Contact forces on a line: energy bounds for AABB and AAABB with masses 3 : 2

Particles on a continuous line, at zero total momentum, have H = Σpᵢ²/2mᵢ − Σgᵢⱼ δ(xᵢ − xⱼ), with ħ = 1, masses m_A = 3 and m_B = 2, and couplings g_AA = −1, g_AB = 2 and g_BB = 1. Like particles are bosons. Bound the bottom E of the spectrum of AABB and AAABB, and test its stability.

Bounds given as decimals are rounded outwards (lower ones down, upper ones up), and decimal values of ε down. Percentages come from the printed numbers.

Pairs. If the kinetic energy is shared out as Σaᵢⱼpᵢⱼ², with pᵢⱼ conjugate to xᵢ − xⱼ, each attractive pair contributes at least −g²/4a. With μ the reduced mass, the naive a = 1/[2μ(N − 1)], for N particles, drops the pairs' overall motion, and Hall and Post's a = (mᵢ + mⱼ)/(2μΣm) does not. Their optimized version also mixes spectators' momenta into each pᵢⱼ (particles are numbered alphabetically). Percentages are gaps to the best upper bound, relative to its size.
For AABB, the attractive pairs AB and BB get a = (5/36, 1/6) and E ≥ 4 × (−36/5) − 3/2 = −303/10 (151%), or a = (5/24, 1/5) and E ≥ 4 × (−24/5) − 5/4 = −409/20 (70%). With p₁₃ = (p₁ − p₃)/2 − (2/39)p₂ + (1/13)p₄ and p₃₄ = (p₃ − p₄)/2, the shares can be a = (0.2741, 0.1350), rounded down, and E ≥ −16.45 (37%).
For AAABB, the attractive pairs AB and BB get a = (5/48, 1/8) and E ≥ 6 × (−48/5) − 2 = −298/5 (276%), or a = (25/156, 2/13) and E ≥ 6 × (−156/25) − 13/8 ≥ −39.07 (147%). With p₁₄ = (p₁ − p₄)/2 − (21/242)(p₂ + p₃) + (3/242)p₅ and p₄₅ = (p₄ − p₅)/2, the shares can be a = (0.2420, 0.1187), rounded down, and E ≥ −26.90 (70%).

Orderings. Cut space into the orderings of the particles, and split each contact's g into shares y and y′ for the two orderings that meet there. In one ordering, give the particles numbers u that step up by y from left to right. Completing the squares |∂ᵢΨ + 2mᵢuᵢΨ|², with Σmu shifted to 0, absorbs those shares and leaves the energy ε = −2[Σmu² − (Σmu)²/Σm], so E ≥ min ε. One choice is y = g/2. Another is Barta's, 2mᵢuᵢ = −∂ᵢ ln ψ for ψ = exp(−Σκᵢⱼ|xᵢ − xⱼ|) with κ = μg, and then ε is ψ's local energy. Mirror images are counted together.
For AABB, κ = −3/2 (AA), 12/5 (AB) and 1 (BB).
ordering | ε for y = g/2 | 2mu from ψ | its ε
AABB | −121/20 | −33/10, −63/10, 19/5, 29/5 | −409/20
ABAB | −124/5 | −33/10, −1, −3/2, 29/5 | −217/20
ABBA | −77/4 | −33/10, −1, 1, 33/10 | −4.13
BAAB | −21/4 | −29/5, 3/2, −3/2, 29/5 | −17.57
Halving is limited by ABAB, where u = (0, 1, 2, 3) and E ≥ −2[32 − 14²/10] = −124/5 (106%). Barta's choice is limited by AABB, and gives E ≥ −409/20 (70%).
For AAABB, κ = −3/2 (AA), 12/5 (AB) and 1 (BB).
ordering | ε for y = g/2 | 2mu from ψ | its ε
AAABB | −86/13 | −9/5, −24/5, −39/5, 31/5, 41/5 | −2047/50
AABAB | −371/13 | −9/5, −24/5, 7/5, −3, 41/5 | −1159/50
AABBA | −284/13 | −9/5, −24/5, 7/5, 17/5, 9/5 | −83/10
ABAAB | −252/13 | −9/5, −17/5, 0, −3, 41/5 | −1087/50
ABABA | −56 | −9/5, −17/5, 0, 17/5, 9/5 | −343/50
BAAAB | −5 | −41/5, 3, 0, −3, 41/5 | −1831/50
Halving is limited by ABABA, where u = (0, 1, 2, 3, 4) and E ≥ −2[80 − 26²/13] = −56 (254%). Barta's choice is limited by AAABB, and gives E ≥ −2047/50 (158%).

Best shares. Maximizing min ε, with y + y′ ≥ g at each contact, is a convex problem, whose solution is rounded here. The last column compares its multipliers with the orderings' probabilities in the best one-term trial state, each rounded so that they add up to 1. For AABB:
ordering | y | ε | probability
AABB | −0.5, 1.54, 0.5 | −12.64 | 0.304 / 0.233
ABAB | 0.53, 0.46, 1.25 | −12.60 | 0.351 / 0.380
ABBA | 0.75, 0.5, 0.75 | −12.50 | 0.161 / 0.228
BAAB | 1.47, −0.5, 1.47 | −12.66 | 0.184 / 0.159
So E ≥ −12.66, and with six decimals in y, E ≥ −12.61 (4.6%, 0.06 s).
For AAABB:
ordering | y | ε | probability
AAABB | −0.49, −0.5, 1.85, 0.5 | −17.68 | 0.179 / 0.100
AABAB | −0.5, 0.94, 0.15, 1.53 | −17.88 | 0.203 / 0.171
AABBA | −0.5, 1.2, 0.5, 0.47 | −17.74 | 0.208 / 0.293
ABAAB | 0.14, 1.06, −0.5, 1.77 | −17.72 | 0.205 / 0.203
ABABA | 0.23, 0.8, 0.8, 0.23 | −17.86 | 0.109 / 0.173
BAAAB | 1.86, −0.5, −0.5, 1.86 | −17.80 | 0.096 / 0.060
So E ≥ −17.88, and with six decimals in y, E ≥ −17.77 (12%, 0.03 s).

Upper bounds. The state exp(−Σ c × gap between neighbours) is continuous if each rate c depends only on the two groups that the gap separates, and an ordering then has weight Π1/c, as does its mirror image.
For AABB, ψ has c = 33/10 (A|ABB), 29/5 (B|AAB), 48/5 (AA|BB) and 43/10 (AB|AB), and the weighted mean of its unrounded ε gives E ≤ −10.96. Rates (4.5, 5.4, 8.8, 5.4) give −11.89, and a sum of six such terms gives −12.05 (0.7 s).
For AAABB, ψ has c = 9/5 (A|AABB), 41/5 (B|AAAB), 33/5 (AA|ABB), 26/5 (AB|AAB) and 72/5 (BB|AAA), and the weighted mean of its ε gives E ≤ −12.55. Rates (4.1, 7, 8.3, 7, 12) give −15.68, and a sum of six such terms gives −15.84 (1.4 s).

Result. The same method bounds the fragments, whose energies are the break-up thresholds. For AABB, −12.61 ≤ E ≤ −12.05. The thresholds obey E(ABB) ≥ −6.65, E(AB) + E(AB) ≥ −4.80, E(AAB) ≥ −4.60 and E(BB) + E(AA) ≥ −0.50, so AABB is stable by at least 5.4. For AAABB, −17.77 ≤ E ≤ −15.84. The thresholds obey E(AABB) ≥ −12.61, E(AAB) + E(AB) ≥ −7.00, E(ABB) + E(AA) ≥ −6.65 and E(AAAB) ≥ −6.35, and the rest are no lower than the last, so AAABB is stable by at least 3.2.